Ising model on the breathing kagome lattice, with J₁, J₂, W₁, W₂ and h

The infinite breathing kagome lattice has sites (0,0), (2,0), (0,2), repeated with periods (5,0) and (0,5), with metric R² = x² + xy + y². Each site has a spin σ = ±1, and H = Σ J σᵢσⱼ + Σ W σᵢσⱼσₖ − Σ h σᵢ, counting each pair once, with couplings labelled by symmetry class. W₁ acts on every image of the equilateral triangle (0,0), (2,0), (0,2) (1/3 per site). W₂ acts on every image of the equilateral triangle (0,−3), (−3,0), (0,0) (1/3 per site).

class | R² | example | pairs per site
1 | 4 | (0,0) to (2,0) | 1
2 | 9 | (−3,0) to (0,0) | 1

Bound the ground-state energy per site, E₀, for (J₁, J₂, W₁, W₂, h) = (−12, 8, 6, −2, 3), (5, −2, −1, −1, 1) and (−3, 1, −1, 1, 1).

With spatial averages M = ⟨σ⟩, C = ⟨σᵢσⱼ⟩ and T = ⟨σᵢσⱼσₖ⟩, the energy per site is E = J₁C₁ + J₂C₂ + (1/3)W₁T₁ + (1/3)W₂T₂ − hM. An inequality that holds in every state of a small cluster can be averaged over all the cluster's symmetry images. That makes it a linear constraint on these moments in any configuration, periodic or not. Below, a, b, c, … are the values on a cluster's sites, in order, and brackets give the classes of their pairs. Each step adds a constraint that the last optimum violates, and minimizes E again. The steps were picked from a wider search, with the final certificate known.

For (−12, 8, 6, −2, 3), E = −3M − 12C₁ + 8C₂ + 2T₁ − (2/3)T₂. Term by term, E ≥ −77/3 at the moments (M, C₁, C₂, T₁, T₂) = (1, 1, −1, −1, 1).
On the pair a (−3,0), b (0,0) [in class 2], L₁ = ⟨(1−a)(1−b)⟩ = 1 − 2M + C₂ ≥ 0. It was −2 at the last optimum; now linear programming gives E ≥ −68/3 at (0, 1, −1, −1, 1).
On the equilateral triangle a (0,−3), b (−3,0), c (0,0) [all pairs in class 2], ⟨(a+b+c)²⟩ = 3 + 6C₂ ≥ 1, as the sum is odd, so L₂ = 1 + 3C₂ ≥ 0. It was −2; now E ≥ −55/3 at (1/3, 1, −1/3, −1, 1).
On (0,0), (2,0), (0,2), add these lines, whose means follow the arrows:
  −(a + b + c) → −3M
  −(ab + ac + bc) → −3C₁
  3abc → 3T₁
Over 2³ states the least sum is −3, so L₃ = 1 − M − C₁ + T₁ ≥ 0. It was −4/3; now E ≥ −47/3 at (1/3, 1, −1/3, 1/3, 1).
On (0,−3), (−3,0), (0,0) [all pairs in class 2; abc in T₂], L₄ = ⟨(1−a)(1−b)(1−c)⟩ = 1 − 3M + 3C₂ − T₂ ≥ 0. It was −2; now E ≥ −15 at (−1/3, 1, −1/3, −1/3, 1).
The certificate is E + 15 = (7/3)L₂ + 2L₃ + (1/3)L₄ + 10(1 − C₁) + (1/3)(1 − T₂), in which no term is negative. From above, a search of periodic cells suggests σ = +1 only where x − y ≡ 0, 2, 13 mod 15 (9-site cell). Per cell 0 of 9 and 6 of 9 pairs are antiparallel, which matches the optimum, so E₀ = −15.
Relative to the ordering energy (a uniformly random configuration’s energy minus this one’s), 15, the gap went 71%, 51%, 22%, 4.4%, 0, and dropping one constraint reopens it to 31% (L₂), 13% (L₃) or 4.4% (L₄). For general couplings the multipliers are (3J₂ + W₁ − 3h)/9 on L₂, W₁/3 on L₃, (3h − W₁)/9 on L₄, (−3J₁ − W₁)/3 on (1 − C₁) and (W₁ − 3W₂ − 3h)/9 on (1 − T₂). Varying h alone, the proof holds for 2 ≤ h ≤ 4. Above 4 the structure is beaten by σ = −1 only where x − y ≡ 0, 2, 13 mod 15 (9-site cell), with moments (1/3, 1, −1/3, 1/3, −1).

For (5, −2, −1, −1, 1), E = −M + 5C₁ − 2C₂ − (1/3)T₁ − (1/3)T₂. With L₁ to L₄, E ≥ −26/3 at (1, −1, 1, 1, 1).
On (0,0), (2,0) [in class 1], L₅ = ⟨(1−a)(1−b)⟩ = 1 − 2M + C₁ ≥ 0. It was −2; now E ≥ −23/3 at (0, −1, 1, 1, 1).
On (0,0), (2,0), (0,2) [all pairs in class 1], (a+b+c)² ≥ 1 gives L₆ = 1 + 3C₁ ≥ 0. It was −2; now E ≥ −14/3 at (1/3, −1/3, 1, 1, 1).
On (0,0), (2,0), (0,2) [all pairs in class 1; abc in T₁], L₇ = ⟨(1−a)(1−b)(1−c)⟩ = 1 − 3M + 3C₁ − T₁ ≥ 0. It was −2; now E ≥ −4 at (1/3, −1/3, 1, −1, 1).
On (0,−3), (−3,0), (0,0), add:
  a + b + c → 3M
  −(ab + ac + bc) → −3C₂
  −3abc → −3T₂
Over 2³ states the least sum is −3, so L₈ = 1 + M − C₂ − T₂ ≥ 0. It was −2/3; now E ≥ −34/9 at (1/3, −1/3, 1, −1, 1/3).
The certificate is E + 34/9 = (11/9)L₆ + (4/9)L₇ + (1/3)L₈ + (5/3)(1 − C₂) + (1/9)(1 + T₁). Take σ = −1 only where x − y ≡ 0 mod 3 (9-site cell). Per cell 6 of 9 and 0 of 9 pairs are antiparallel, which matches the optimum, so E₀ = −34/9.
Relative to the ordering energy, 34/9, the gap went 129%, 103%, 24%, 5.9%, 0, and dropping one constraint reopens it to 65% (L₆), 18% (L₇) or 5.9% (L₈). The simpler choice of σ = −1 only where 2x + y ≡ 0, 7 mod 10 (6-site cell) has moments (1/3, −1/3, 1/3, −1, 1), so the certificate's nonzero term is 1 − C₂ = 2/3, and it lies (5/3)·(2/3) = 10/9 above the lower bound.

For (−3, 1, −1, 1, 1), E = −M − 3C₁ + C₂ − (1/3)T₁ + (1/3)T₂. With L₁ to L₈, E ≥ −13/3 at (1/3, 1, −1/3, 1, −1).
On the sites of L₃, add:
  a + b + c → 3M
  −(ab + ac + bc) → −3C₁
  −3abc → −3T₁
Over 2³ states the least sum is −3, so L₉ = 1 + M − C₁ − T₁ ≥ 0. It was −2/3; now E ≥ −37/9 at (1/3, 1, −1/3, 1/3, −1).
The certificate is E + 37/9 = (2/3)L₁ + (1/9)L₂ + (1/3)L₉ + (8/3)(1 − C₁) + (1/3)(1 + T₂). Take σ = −1 only where x − y ≡ 0, 2, 13 mod 15 (9-site cell). Per cell 0 of 9 and 6 of 9 pairs are antiparallel, which matches the optimum, so E₀ = −37/9.
Relative to the ordering energy, 37/9, the gap went 5.4%, 0, and dropping one constraint reopens it to 5.4% (L₁) or 5.4% (L₉). Dropping just L₂ costs nothing. As M = 1/3 − (1/2)L₁ + (1/6)L₂, any configuration within ε of E₀ has 1/3 − (3/4)ε ≤ M ≤ 1/3 + (3/2)ε.

The searches whose results were kept took 0.4 s.